The monomer–dimer gas on the Cairo pentagonal lattice

The infinite Cairo pentagonal lattice has sites A to F in each cell (r₁,r₂). The bonds are A–B, A–C, A–E(0,−1), B–C(1,0), B–D, B–F(0,−1), C–E, D–E, D–F, E–F(−1,0) and their translates, where a bare letter means cell 0. Dimers cover bonds, no two sharing a site, with activity z = 1. Bound the pressure p = lim (ln Z)/N per site.

Bounds are rounded outwards (lower ones down, upper ones up). Gaps and percentages come from the printed numbers.

By Heilmann–Lieb the matching polynomial's roots are real, with squares x ≤ 4(4 − 1) = 12. So p is the mean of g(x) = ½ ln(1 + x), whose derivatives alternate in sign. By Godsil, ⟨xᵏ⟩ counts closed walks of length 2k on the tree of self-avoiding paths.

From A, C, D or F, the paths of 1, 2, … steps number 3, 8, 18, 42, 96, and the closed walks of 2, 4, … steps 3, 3² + 2×3 + 2 = 17, 3³ + 2×3×8 + 2×3² + 2² + 18 = 115, then 843 and 6473.
From B or E, the paths of 1, 2, … steps number 4, 8, 20, 48, 100, and the closed walks of 2, 4, … steps 4, 4² + 4×2 = 24, 4³ + 2×4×8 + 4×2² + 20 = 164, then 1204 and 9244.
With four rings of 5 bonds per cell, the mean first departs from that on the tree of all non-reversing paths at k = 5: 22210/3 − 10×4/6 = 22190/3.

For k = 0, 1, …, the moments mₖ = ⟨xᵏ⟩ begin 1, 10/3, 58/3, 394/3, 2890/3, 22190/3, 175618/3, 1420058/3. The means of (12 − x)xᵏ begin 26/3, 62/3, 302/3, 1838/3, 12490/3, 90662/3.

A Gauss, Radau or Lobatto rule replaces the spectrum by a few weighted nodes with the same moments up to order K, fixing none, one or both ends of x's range as nodes. The others are the roots of a polynomial that is orthogonal under the weight which vanishes at those ends. The rule integrates a Hermite interpolant of g, whose remainder has one sign, so rules with a node at 0 give lower bounds and the others upper bounds.
K = 1: Lobatto gives (13/18) g(0) + (5/18) g(12), so p ≥ 0.356.
   Gauss gives g(10/3), so p ≤ 0.734.
K = 2: Radau gives (37/87) g(0) + (50/87) g(29/5), so p ≥ 0.550.
   Radau gives (338/375) g(31/13) + (37/375) g(12) ≈ 0.54947 + 0.12654, so p ≤ 0.677.
K = 3: Lobatto gives (167/453) g(0) + 0.5951 g(151/31) + (8/221) g(12) ≈ 0 + 0.527 + 0.046, so p ≥ 0.573.
   Gauss, from the roots of 37x² − 301x + 288, gives 0.6240 g(1.108) + 0.3760 g(7.028) ≈ 0.233 + 0.392, so p ≤ 0.625.
K = 4: Radau, from the roots of 2x² − 21x + 43, gives (35/129) g(0) + 0.4643 g((21 − √97)/4) + 0.2644 g((21 + √97)/4) ≈ 0 + 0.309 + 0.286, so p ≥ 0.595.
   Radau, from the roots of 167x² − 1211x + 948, gives 0.5673 g(0.8927) + 0.41932 g(6.3588) + (35/2616) g(12) ≈ 0.1810 + 0.4185 + 0.0172, so p ≤ 0.617.
K = 5: Lobatto, from the roots of 36x² − 347x + 623, gives (463/1869) g(0) + 0.4409 g(2.386) + 0.3065 g(7.253) + (8/1643) g(12) ≈ 0 + 0.2689 + 0.3234 + 0.0062, so p ≥ 0.5985.
   Gauss, from the roots of 1260x³ − 16153x² + 50869x − 22752, gives 0.442772 g(0.534064) + 0.36093 g(4.1619) + 0.1963 g(8.124) ≈ 0.09474 + 0.29620 + 0.21700, so p ≤ 0.6080.
K = 6: Radau, from the roots of 5688x³ − 85644x² + 363247x − 376291, gives 0.1973 g(0) + 0.3587097 g(1.534509) + 0.28998055 g(5.1479936) + 0.1540484 g(8.374459) ≈ 0 + 0.1668000 + 0.2633206 + 0.1723793, so p ≥ 0.6024.
   Radau, from the roots of 109731x³ − 1318191x² + 3788015x − 1478801, gives 0.4138 g(0.4617) + 0.3545 g(3.734) + 0.23005 g(7.8177) + 0.001696 g(12) ≈ 0.0785 + 0.2756 + 0.2504 + 0.0022, so p ≤ 0.6067.

Gaps are relative to the last row's midpoint, p ≈ 0.604, and some odd K are skipped.
K | p ≥ | p ≤ | gap/p
6 | 0.6024 | 0.6067 | 0.71%
7 | 0.6031 | 0.6051 | 0.33%
8 | 0.60390 | 0.60480 | 0.15%
10 | 0.60419 | 0.60440 | 0.035%
12 | 0.604251 | 0.604298 | 0.0078%
14 | 0.604265 | 0.604277 | 0.0020%
16 | 0.6042690 | 0.6042717 | 0.00045%
These rules and 16 exact moments took 0.3 s. The Mayer series begins 5/3 − 29/6 + 197/9 − 1445/12 ≈ −101.7, with growing terms. Over a range of z, K = 8 gives:
z | p ≥ | p ≤
1/4 | 0.265189 | 0.265195
1/2 | 0.413844 | 0.413936
1 | 0.60390 | 0.60480
2 | 0.8296 | 0.8344
4 | 1.082 | 1.099
10 | 1.442 | 1.491

The covered share of the sites is ρ = ⟨zx/(1 + zx)⟩. Its derivatives in x alternate too, and the rules without the top node are Padé approximants. These are the first few.
ρ ≤ 10z/(3 + 10z) ≤ 0.7693
ρ ≥ 50z/(15 + 87z) ≥ 0.4901
ρ ≤ (370z + 864z²)/(111 + 903z + 864z²) ≤ 0.6571
ρ ≥ (20z + 94z²)/(6 + 63z + 129z²) ≥ 0.5757
ρ ≤ (12600z + 88450z² + 68256z³)/(3780 + 48459z + 152607z² + 68256z³) ≤ 0.6200
K = 16 gives 0.605683 ≤ ρ ≤ 0.605711. The Bethe approximation, which ignores rings, gives p ≈ 0.60460, and that lies 0.054% of p above the upper bound.